Proving the ground-state spin of a seven-site cluster with 13 bonds as a hopping varies

The seven sites have one orbital each, and the 13 bonds are 1–2–…–7, 1–5, 1–7, 2–5, 2–7, 3–6, 4–7 and 5–7. The Hamiltonian is H = −t Σ hᵢⱼ + U Σ nᵢ↑nᵢ↓, where hᵢⱼ = Σσ (c†ᵢσ cⱼσ + h.c.) hops along a bond. Here t = 1 and U = 8, so energies are in units of t.

Let H(λ) be this Hamiltonian with the hopping on 1–5 and 1–7 multiplied by λ. E(S) is the finite model's lowest energy with nine electrons and total spin S. Which spin is lowest at each point of 0.4 ≤ λ ≤ 1.2?

Lower bounds are rounded down, intervals where the spin is proved are rounded inwards, and those that contain a crossing outwards. Percentages come from the printed intervals.

Values on a grid prove nothing in between, but each E is a minimum of functions linear in λ, and so is concave. It therefore lies above the chord through any two lower bounds, between their points, and below the straight line ⟨H(λ)⟩ of any one trial state, whose slope is that state's hopping energy on the scaled bonds per unit λ. The lower bounds below come from verified Cholesky factorizations (the numbers of multiplets are 490 for S = 1/2 and 224 for S = 3/2; 0.5 s in all), and the lines from the lowest state at each point, rounded upwards.

λ | E(1/2) ≥ | line above E(1/2) | E(3/2) ≥ | line above E(3/2) | other spins ≥
0.4 | 10.5867 | 10.7182 − 0.3284λ | 10.5653 | 10.7116 − 0.3655λ | 11.6664
0.6 | 10.4957 | 10.84 − 0.5735λ | 10.4748 | 10.7952 − 0.5337λ | 11.5454
0.75 | 10.3922 | 11.0123 − 0.8267λ | 10.3866 | 10.8665 − 0.6396λ | 11.4312
0.8 | 10.3502 | 11.0325 − 0.8528λ | 10.3538 | 10.8913 − 0.6716λ | 11.3898
1.2 | 9.9729 | 11.2018 − 1.0239λ | 10.0405 | 11.1003 − 0.883λ | 11.0156

The lines above E(1/2) from λ = 0.8 and 1.2 meet at λ ≈ 0.9895, at a height of 10.1887. The nearest rival chord, under E(3/2), is at 10.2054 there and clears both ends too, so S = 1/2 on that whole interval. Between λ = 0.75 and 0.8, the chord under E(1/2) minus the line 10.8665 − 0.6396λ above E(3/2) goes from 0.0054 to −0.00462, which gives S = 3/2 from 0.75 up to 0.776. Between λ = 0.8 and 0.75, the chord under E(3/2) minus the line 11.0325 − 0.8528λ above E(1/2) goes from 0.00354 to −0.0063, which gives S = 1/2 from 0.8 down to 0.7821. The points were chosen one at a time, each near the middle of a long stretch that was still open. Using every interval's chords and the lines from its two ends, they decide this much:

point added | proved | share of the range left open
0.4 and 1.2 | S = 3/2 on (0.4, 0.453); S = 1/2 on (1.017, 1.2) | 71%
0.8 | S = 3/2 on (0.4, 0.494); S = 1/2 on (0.79, 1.2) | 37%
0.6 | S = 3/2 on (0.4, 0.731); S = 1/2 on (0.786, 1.2) | 6.9%
0.75 | S = 3/2 on (0.4, 0.7773); S = 1/2 on (0.7821, 1.2) | 0.60%

The quartet and the doublet cross somewhere in 0.7773 ≤ λ ≤ 0.7821. At λ = 0.8 their lines' slopes are −0.6716 and −0.8528, so raising λ favours the doublet.